Free energy of the Ising model with couplings of both signs on the stacked square–octagon lattice with two types of bond

The infinite stacked square–octagon lattice has sites A, B, C and D in each cell (x,y,z). With a bare letter meaning cell 0, the bonds of type 1 are the translates of A–B, A–C, A–D(0,−1,0), B–C(−1,0,0), B–D and C–D; those of type 2 are the translates of A–A(0,0,1), B–B(0,0,1), C–C(0,0,1) and D–D(0,0,1). Each site has a spin + or −, and δᵢⱼ is 1 for equal spins and 0 otherwise. The Boltzmann weight has a factor (4/5)^δᵢⱼ for each bond of type 1 and (3/2)^δᵢⱼ for each bond of type 2. Up to a shift of the energy's zero, that is H = −ΣJσᵢσⱼ with βJ₁ = −0.112 and βJ₂ = 0.203. Z sums these weights on a box of N sites with free boundaries. Bound p = lim (ln Z)/N, which is −βf per site.

Bounds are rounded outwards (lower ones down, upper ones up). Gaps and percentages come from the printed numbers.

The best product state found is uniform. By Gibbs–Bogoliubov, p is at least any state's entropy plus its mean log weight, here ln 2 + (3/4) ln(4/5) + (1/2) ln(3/2), so p ≥ 0.7285.

Order the sites by z, then y, then x, then letter, and write the weight as a product of one factor W per site, which depends on that site and on a few earlier ones, its shield. Summing over the last site turns its W into a number R(shield), and so on backwards, so each site multiplies Z by between min R and max R. Moving a positive factor from some sites in one W to their translates in another leaves p unchanged, and can make R more even. Each site is numbered 0, and its shield 1, 2, … is the first k of its list, but always includes those before the semicolon, with which it interacts.
A: D(0,−1,0), A(0,0,−1); C(0,0,−1), B(0,0,−1), C(−1,0,0), D(0,0,−1), B(1,0,−1), A(0,1,−1), C(0,−1,0), B(0,−1,0)
B: A, C(−1,0,0), B(0,0,−1); D(0,0,−1), C(0,0,−1), A(0,1,−1), D(0,−1,0), D(−1,0,0), A(−1,0,0), B(1,0,−1)
C: A, C(0,0,−1); B(1,0,−1), D(0,0,−1), B, D(1,0,−1), A(1,0,−1), A(0,1,−1), D(1,−1,0), C(1,0,−1)
D: C, B, D(0,0,−1); A(0,1,−1), C(0,1,−1), B(0,1,−1), A, D(0,1,−1), C(−1,0,0), B(1,1,−1)
Shield states are listed up to reversing all spins.

With nothing moved, only the sites that interact with site 0 matter.
A: W = (4/5)^δ₀₁ · (3/2)^δ₀₂, so R(++) = 6/5 + 1 = 11/5, R(+−) = 4/5 + 3/2 = 23/10.
B: W = (4/5)^(δ₀₁ + δ₀₂) · (3/2)^δ₀₃, so R(+++) = 24/25 + 1 = 49/25, R(++−) = 16/25 + 3/2 = 107/50, R(+−+) = R(+−−) = 6/5 + 4/5 = 2.
C: W = (4/5)^δ₀₁ · (3/2)^δ₀₂, so R(++) = 6/5 + 1 = 11/5, R(+−) = 4/5 + 3/2 = 23/10.
D: W = (4/5)^(δ₀₁ + δ₀₂) · (3/2)^δ₀₃, so R(+++) = 24/25 + 1 = 49/25, R(++−) = 16/25 + 3/2 = 107/50, R(+−+) = R(+−−) = 6/5 + 4/5 = 2.
Hence 11/5 × 49/25 × 11/5 × 49/25 ≤ e^(4p) ≤ 23/10 × 107/50 × 23/10 × 107/50, and 0.730 ≤ p ≤ 0.797.

At k = 3, move factors from 2,3 of B to 0,3 of C and 1,2 of C to 0,3 of A.
A: W = (4/5)^δ₀₁ · (3/2)^δ₀₂ · (17/18)^δ₀₃, so R(+++) = 17/15 + 1 = 32/15, R(++−) = 6/5 + 17/18 = 193/90, R(+−+) = 34/45 + 3/2 = 203/90, R(+−−) = 4/5 + 17/12 = 133/60.
B: W = (4/5)^(δ₀₁ + δ₀₂) · (3/2)^δ₀₃ · (33/32)^δ₂₃, so R(+++) = 99/100 + 33/32 = 1617/800, R(++−) = 16/25 + 3/2 = 107/50, R(+−+) = 6/5 + 4/5 = 2, R(+−−) = 33/40 + 99/80 = 33/16.
C: W = (4/5)^δ₀₁ · (3/2)^δ₀₂ · (32/33)^δ₀₃ · (18/17)^δ₁₂, so R(+++) = 1152/935 + 18/17 = 126/55, R(++−) = 108/85 + 192/187 = 2148/935, R(+−+) = 128/165 + 3/2 = 751/330, R(+−−) = 4/5 + 16/11 = 124/55.
D: W = (4/5)^(δ₀₁ + δ₀₂) · (3/2)^δ₀₃, so R(+++) = 24/25 + 1 = 49/25, R(++−) = 16/25 + 3/2 = 107/50, R(+−+) = R(+−−) = 6/5 + 4/5 = 2.
Hence 32/15 × 2 × 124/55 × 49/25 ≤ e^(4p) ≤ 203/90 × 107/50 × 2148/935 × 107/50, and 0.734 ≤ p ≤ 0.792.

At k = 4, move factors from 1,2 of A to 0,4 of D; 1,3 of B to 0,4 of A; 2,3 of B to 0,3 of C; 1,2 of C to 0,3 of A; 2,3 of C to 2,0 of B; 2,3 of D to 0,4 of B and 1,3 of D to 0,4 of C.
A: W = (4/5)^δ₀₁ · (3/2)^δ₀₂ · (27/26)^δ₁₂ · (19/20)^δ₀₄ · (21/22)^δ₀₃, so R(++++) = 2.168, R(+++−) = 2.176, R(++−+) = 2.175, R(++−−) = 2.188, R(+−++) = 0.725 + 1.500 = 2.225, R(+−+−) = 2.189, R(+−−+) = 2.192, R(+−−−) = 0.800 + 1.360 = 2.160.
B: W = (4/5)^(δ₀₁ + δ₀₂) · (3/2)^δ₀₃ · (20/19)^δ₁₃ · (19/18)^δ₂₃ · (59/60)^δ₀₂ · (20/21)^δ₀₄, so R(++++) = 0.999 + 1.111 = 2.110, R(+++−) = 2.107, R(++−+) = 2.099, R(++−−) = 2.058, R(+−++) = 2.031, R(+−+−) = 2.052, R(+−−+) = 2.050, R(+−−−) = 0.8444 + 1.1862 ≈ 2.031.
C: W = (4/5)^δ₀₁ · (3/2)^δ₀₂ · (18/19)^δ₀₃ · (22/21)^δ₁₂ · (60/59)^δ₂₃ · (20/21)^δ₀₄, so R(++++) = 2.219, R(+++−) = 1.211 + 1.015 = 2.226, R(++−+) = 2.190, R(++−−) = 2.202, R(+−++) = 2.222, R(+−+−) = 0.75789 + 1.42857 ≈ 2.186, R(+−−+) = 2.220, R(+−−−) = 2.190.
D: W = (4/5)^(δ₀₁ + δ₀₂) · (3/2)^δ₀₃ · (26/27)^δ₀₄ · (21/20)^(δ₁₃ + δ₂₃), so R(++++) = 1.019 + 1.103 = 2.122, R(+++−) = 1.058 + 1.062 = 2.120, R(++−+) = 0.616 + 1.500 = 2.116, R(++−−) = 0.640 + 1.444 = 2.084, R(+−++) = R(+−−−) = 1.213 + 0.840 = 2.053, R(+−+−) = R(+−−+) = 1.260 + 0.809 = 2.069.
Hence, rounding outwards, 2.160 × 2.030 × 2.186 × 2.053 ≤ e^(4p) ≤ 2.226 × 2.111 × 2.226 × 2.122, and 0.744 ≤ p ≤ 0.775.

Next, arbitrary moved factors are optimized for each side separately, the lower one by a local search. The upper bound is then the Markov entropy decomposition, which replaces the entropy per site by that of a site given its shield. Gaps are relative to Δ = p − 0.7285, the gain over uniformly random states, which is 0.0306 at the midpoint of the best bounds.
k | shield states | p ≥ | p ≤ | gap/Δ | time
2 | 12 | 0.730 | 0.797 | 219% | 0.05 s
3 | 16 | 0.738 | 0.785 | 154% | 0.06 s
4 | 32 | 0.751 | 0.771 | 65% | 0.1 s
5 | 64 | 0.7555 | 0.7633 | 25% | 0.1 s
6 | 128 | 0.7567 | 0.7617 | 16% | 0.2 s
7 | 256 | 0.7575 | 0.7609 | 11% | 0.2 s
8 | 512 | 0.7580 | 0.7604 | 7.8% | 0.2 s
9 | 1,024 | 0.7583 | 0.7600 | 5.6% | 0.6 s
10 | 2,048 | 0.7585 | 0.7597 | 3.9% | 1 s

The Bethe approximation, 0.7582, lies 0.98% of Δ below the best lower bound. At k = 8, the upper bound is 0.797 with nothing moved, no better with one-site factors and 0.7604 with pairs, as with all factors.

The local distribution that attains the k = 10 upper bound has, uncertified, ⟨δᵢⱼ⟩ = 0.434 on type 1 and ⟨δᵢⱼ⟩ = 0.606 on type 2, against 0.500 and 0.500 in the product state. With the weight (3/2)^(δᵢⱼ) changed to w^(δᵢⱼ), w = 15/11 gives p ≤ 0.7031 and w = 33/20 gives p ≤ 0.8187. As p is convex in ln w, with slope ⟨δᵢⱼ⟩ on type 2, chords to p ≥ 0.7585 prove 0.581 ≤ ⟨δᵢⱼ⟩ ≤ 0.632, averaged over bonds of type 2.